Temple's bound for H₉⁸⁺ as an octagonal pyramid

Nuclei 1–8 (charge 1) are at height z = 0, 3.9 from the z axis, at azimuths 0°, 45°, …, 315°; nucleus 9 (charge 1) is at (0,0,1.8). They are held fixed. An electron in ℝ³, at distances r₁, …, r₉ from them, has H = −½Δ − 1/r₁ − … − 1/r₉ in atomic units. We enclose its ground energy E from a trial function's mean ⟨H⟩ and variance σ².

Bounds are rounded outwards (lower ones down, upper ones up), and gaps come from the printed numbers. Each basis's ⟨H⟩ and Eckart's numerator are rounded up, and ρ and Eckart's denominator down.

The point group C₈v makes the sites within {1–8} equivalent. The distances, which the sums use unrounded, are
site | to 1–8 | to 9 | others' charge/distance, summed | ⟨H⟩ in its 1s orbital
1 | 2.98 (×2), 5.52 (×2), 7.21 (×2), 7.8 | 4.30 | 1.67 | −2.16
9 | 4.30 (×8) | – | 1.86 | −2.36

The ground state has no node, so the group leaves it unchanged, and all trial functions below are invariant too. If ρ is at most the next level of that symmetry, then ⟨(H−E)(H−ρ)⟩ ≥ 0, so E ≥ ⟨H⟩ − σ²/(ρ − ⟨H⟩) once ⟨H⟩ < ρ. Birman–Schwinger with N Sturmian shells on each of the 9 sites and a bounded tail certifies these floors under the first three such levels:
N | lowest | second | third | time
2 | −6.73 | −6.73 | −5.04 | 40 ms
4 | −3.43 | −3.39 | −2.55 | 40 ms
6 | −2.64 | −2.51 | −2.05 | 60 ms
8 | −2.50 | −2.33 | −1.93 | 0.1 s
12 | −2.47 | −2.27 | −1.90 | 0.6 s
18 | −2.461 | −2.253 | −1.894 | 11 s
So take ρ = −2.26.

As a first trial function u, add up
2e^(−0.3rᵢ²) + 2e^(−2rᵢ²) for i = 1–8;
e^(−0.06r₉²) + 10e^(−0.3r₉²) + 9e^(−2r₉²).
With T = −½Δ and V = T − H, normalized u has ⟨T⟩ = 0.353, ⟨V⟩ = 2.745, ‖Tu‖² = 0.578, 2⟨Tu,Vu⟩ = 2.883 and ⟨V²⟩ = 8.287. So ⟨H⟩ is in [−2.393, −2.392] and σ² = ‖Hu‖² − ⟨H⟩² ≈ 0.578 − 2.883 + 8.287 − 5.725, from unrounded integrals, is at most 0.257, which gives E ≥ −2.393 − 0.257/0.132 ≥ −4.34.

Now give each site Gaussians with exponents 0.015×2.5ʲ, j = 0–31 for s, 1–10 for p, 1–6 for d and 2–4 for f, and keep their combinations of that symmetry; the interval integrals take 24 s. Temple uses the Ritz vector, and Lehmann's bound is Temple's maximized over the basis, which grows in j or in angular momentum, whichever gives the smaller σ². The split is the percentage of σ² within 0.15 of a site, from 0.15 to 1.5, and beyond 1.5 (uncertified).
basis | size | ⟨H⟩ | σ² ≤ | split | Temple | Lehmann | its gap/(−E)
s, j≤3 | 8 | −2.348 | 0.246 | 31/49/20 | −5.15 | −5.00 | 108%
sp, j≤3 | 17 | −2.410 | 0.173 | 38/53/9 | −3.57 | −3.38 | 39%
sp, j≤6 | 32 | −2.455 | 0.157 | 86/13/1 | −3.27 | −3.02 | 23%
sp, j≤10 | 52 | −2.457 | 0.0360 | 91/3/6 | −2.64 | −2.62 | 6.6%
sp, j≤15 | 62 | −2.4571 | 0.00649 | 54/15/31 | −2.491 | −2.487 | 1.2%
sp, j≤20 | 72 | −2.4571 | 0.00352 | 15/28/57 | −2.475 | −2.471 | 0.57%
spd, j≤20 | 96 | −2.45824 | 0.000850 | 44/14/42 | −2.4626 | −2.4620 | 0.15%
spdf, j≤20 | 111 | −2.45836 | 0.000425 | 83/4/13 | −2.4606 | −2.4604 | 0.083%
spdf, j≤25 | 121 | −2.458369 | 0.000109 | 35/16/49 | −2.45892 | −2.45885 | 0.020%
spdf, j≤31 | 133 | −2.458369 | 7.63×10⁻⁵ | 7/23/70 | −2.45876 | −2.45869 | 0.013%
In the last row Temple's bound is 7.63×10⁻⁵/0.198 ≈ 0.00039 under ⟨H⟩, and beats the Sturmian floor −2.461.

Raising the top exponent from 143 to 13970 divides σ² by 5.5 and lifts Temple's bound by 0.15, while the unrounded ⟨H⟩ moves by 9×10⁻⁶. A missing cusp costs variance in proportion to (charge × ψ)² at the site. The best ψ has |ψ| = 0.10 at {1–8} and |ψ| = 0.38 at {9}, which, counting every site, predicts shares of 36% and 64%; within 0.15 of the sites, the row sp, j≤10 has 37% and 63%.

Leaving out some of the 133 functions moves the two unrounded bounds as follows:
left out | ⟨H⟩ rises by | Lehmann falls by
j>10 | 8.7×10⁻⁶ | 0.14
exponents up to 0.0375 | 8.3×10⁻⁷ | 1.0×10⁻⁵
p | 0.0034 | 0.037
d | 0.00051 | 0.0046
f | 0.00013 | 0.0016
those on {1–8} | 0.027 | 0.020
those on {9} | 0.042 | 0.016

The second level's floor from N = 6, −2.51, is under E itself and can't serve as ρ. With ρ = −2.33 from N = 8, Temple's last gap would be 0.00059 in place of 0.00039. Ignoring symmetry, ρ couldn't exceed the first excited level, about −2.311 (uncertified), which would widen the gap at least 1.3-fold. Lehmann's method with two levels under ρ = −1.9 gives E ≥ −2.45848. Its floor for the second level of this symmetry, with the second Ritz value, puts that level in [−2.248339, −2.248252], which is [0.21003, 0.21023] above E. By Eckart's inequality, at most (⟨H⟩ − E)/(ρ − E) ≤ 0.00012/0.198 ≤ 0.00061 of the last Ritz vector's squared norm lies outside the true state. Altogether −2.45848 ≤ E ≤ −2.458369.